A Schur complement for the transverse-field Ising model on a graph of five sites and five bonds

The bonds ⟨ij⟩ are 1–2, 2–3, 2–4, 3–4, 4–5. With Pauli matrices, H = Σ J ZᵢZⱼ − Σ h Xᵢ. Enclose the lowest eigenvalue E₀ for
  (a) J = −1; h = 1
  (b) J = 2 on 1–2, 4–5 and −3 elsewhere; h = 4 on sites 1, 5 and 3 elsewhere

Bounds, including intermediate ones, are rounded outwards (lower ones down, upper ones up). Percentages come from the rounded numbers as printed.

(a) No off-diagonal element is positive, so by Perron–Frobenius some ground state is nonnegative and has every symmetry. Up to the site permutation (1 5)(2 4), and flipping all spins, the amplitudes (with their weights) are ψ₁ on ↑↑↑↑↑ (2), ψ₂ on ↓↑↑↑↑ (4), ψ₃ on ↑↓↑↑↑ (4), ψ₄ on ↑↑↓↑↑ (2), ψ₅ on ↓↓↑↑↑ (4), ψ₆ on ↓↑↓↑↑ (4), ψ₇ on ↓↑↑↓↑ (4), ψ₈ on ↓↑↑↑↓ (2), ψ₉ on ↑↓↓↑↑ (4), ψ₁₀ on ↑↓↑↓↑ (2). The weight w counts the configurations that share an amplitude. H is symmetric for the squared norm Σ wψ², and ⟨H⟩ = Σ wψ(Hψ)/Σ wψ². On the amplitudes, H acts as
  (Hψ)₁ = −5ψ₁ − 2ψ₂ − 2ψ₃ − ψ₄
  (Hψ)₂ = −ψ₁ − 3ψ₂ − ψ₅ − ψ₆ − ψ₇ − ψ₈
  (Hψ)₃ = −ψ₁ + ψ₃ − ψ₅ − ψ₇ − ψ₉ − ψ₁₀
  (Hψ)₄ = −ψ₁ − ψ₄ − 2ψ₆ − 2ψ₉
  (Hψ)₅ = −ψ₂ − ψ₃ − 2ψ₅ − ψ₆ − ψ₉
  (Hψ)₆ = −ψ₂ − ψ₄ − ψ₅ + ψ₆ − ψ₇ − ψ₁₀
  (Hψ)₇ = −ψ₂ − ψ₃ − ψ₆ + 2ψ₇ − ψ₉
  (Hψ)₈ = −2ψ₂ − ψ₈ − 2ψ₉ − ψ₁₀
  (Hψ)₉ = −ψ₃ − ψ₄ − ψ₅ − ψ₇ − ψ₈ + ψ₉
  (Hψ)₁₀ = −2ψ₃ − 2ψ₆ − ψ₈ + 3ψ₁₀

Single out ψ₁, which has the lowest diagonal entry. Call its index a, and write Hₐₖ for the coefficient of ψₖ in (Hψ)ₐ. The block Q of the other amplitudes has no positive off-diagonal element. So for any positive vector u, it exceeds the diagonal matrix of the ratios dₖ = (Qu)ₖ/uₖ by a sum of squares. Eliminating those amplitudes then proves H ≥ E, if E is below every dₖ and Σₖ HₐₖHₖₐ/(dₖ − E) ≤ Hₐₐ − E. With u = (5, 3, 3, 3, 2, 2, 3, 2, 2) the ratios are −5, −2, −11/3, −6, −13/2, −4, −19/3, −6, −7/2, and E = −6.83 passes:
  2/(−5 + 6.83) + 2/(−2 + 6.83) + 1/(−11/3 + 6.83) ≤ 1.8231 ≤ −5 + 6.83 = 1.83.

With u = (19, 9, 12, 9, 7, 5, 10, 6, 5) the ratios are −88/19, −16/9, −19/6, −59/9, −43/7, −31/5, −13/2, −13/2, −27/5, and E = −6.68 passes:
  2/(−88/19 + 6.68) + 2/(−16/9 + 6.68) + 1/(−19/6 + 6.68) ≤ 1.6690 ≤ −5 + 6.68 = 1.68.

For an upper bound, ψ = (28, 13, 6, 8, 6, 4, 3, 6, 4, 3) has Hψ = (−186, −86, −38, −52, −39, −29, −21, −43, −25, −17) and ⟨H⟩ = (−10416 − 4472 − 912 − 832 − 936 − 464 − 252 − 516 − 400 − 102)/(1568 + 676 + 144 + 128 + 144 + 64 + 36 + 72 + 64 + 18) = −9651/1457 ≤ −6.6238. Second-order perturbation theory, Hₐₐ − Σₖ HₐₖHₖₐ/(Hₖₖ − Hₐₐ), gives −5 − 1 − 1/3 − 1/4 ≈ −6.583, provably too high.

Hence −6.68 ≤ E₀ ≤ −6.6238, a gap of 3.5% of the trial energy's depth below the best unsymmetrized configuration (at −5). Numerically (uncertified) E₀ ≈ −6.6281, so the lower bound has 92% of the slack.

(b) Now
  (Hψ)₁ = −5ψ₁ − 8ψ₂ − 6ψ₃ − 3ψ₄
  (Hψ)₂ = −4ψ₁ − 9ψ₂ − 3ψ₅ − 3ψ₆ − 3ψ₇ − 4ψ₈
  (Hψ)₃ = −3ψ₁ + 3ψ₃ − 4ψ₅ − 4ψ₇ − 3ψ₉ − 3ψ₁₀
  (Hψ)₄ = −3ψ₁ + 7ψ₄ − 8ψ₆ − 6ψ₉
  (Hψ)₅ = −3ψ₂ − 4ψ₃ + 4ψ₅ − 3ψ₆ − 4ψ₉
  (Hψ)₆ = −3ψ₂ − 4ψ₄ − 3ψ₅ + 3ψ₆ − 3ψ₇ − 4ψ₁₀
  (Hψ)₇ = −3ψ₂ − 4ψ₃ − 3ψ₆ − 4ψ₇ − 4ψ₉
  (Hψ)₈ = −8ψ₂ − 13ψ₈ − 6ψ₉ − 3ψ₁₀
  (Hψ)₉ = −3ψ₃ − 3ψ₄ − 4ψ₅ − 4ψ₇ − 3ψ₈ + 3ψ₉
  (Hψ)₁₀ = −6ψ₃ − 8ψ₆ − 3ψ₈ − ψ₁₀

Single out ψ₈. With u = (16, 23, 8, 6, 7, 8, 10, 9, 11) the ratios are −165/8, −346/23, −19, −62/3, −19, −41/2, −201/10, −83/9, −123/11, and E = −20.92 passes:
  32/(−346/23 + 20.92) + 18/(−83/9 + 20.92) + 9/(−123/11 + 20.92) ≤ 7.9084 ≤ −13 + 20.92 = 7.92.

For an upper bound, ψ = (10, 15, 5, 4, 4, 5, 6, 22, 6, 7) has Hψ = (−212, −308, −94, −78, −88, −104, −128, −463, −115, −143) and ⟨H⟩ = (−4240 − 18480 − 1880 − 624 − 1408 − 2080 − 3072 − 20372 − 2760 − 2002)/(200 + 900 + 100 + 32 + 64 + 100 + 144 + 968 + 144 + 98) ≤ −20.6974. Second-order perturbation theory gives −13 − 8 − 9/8 − 3/4 = −22.875, provably too low.

Hence −20.92 ≤ E₀ ≤ −20.6974, a gap of 2.9% of the trial energy's depth below the best unsymmetrized configuration (at −13). Numerically E₀ ≈ −20.7141, so the lower bound has 92% of the slack.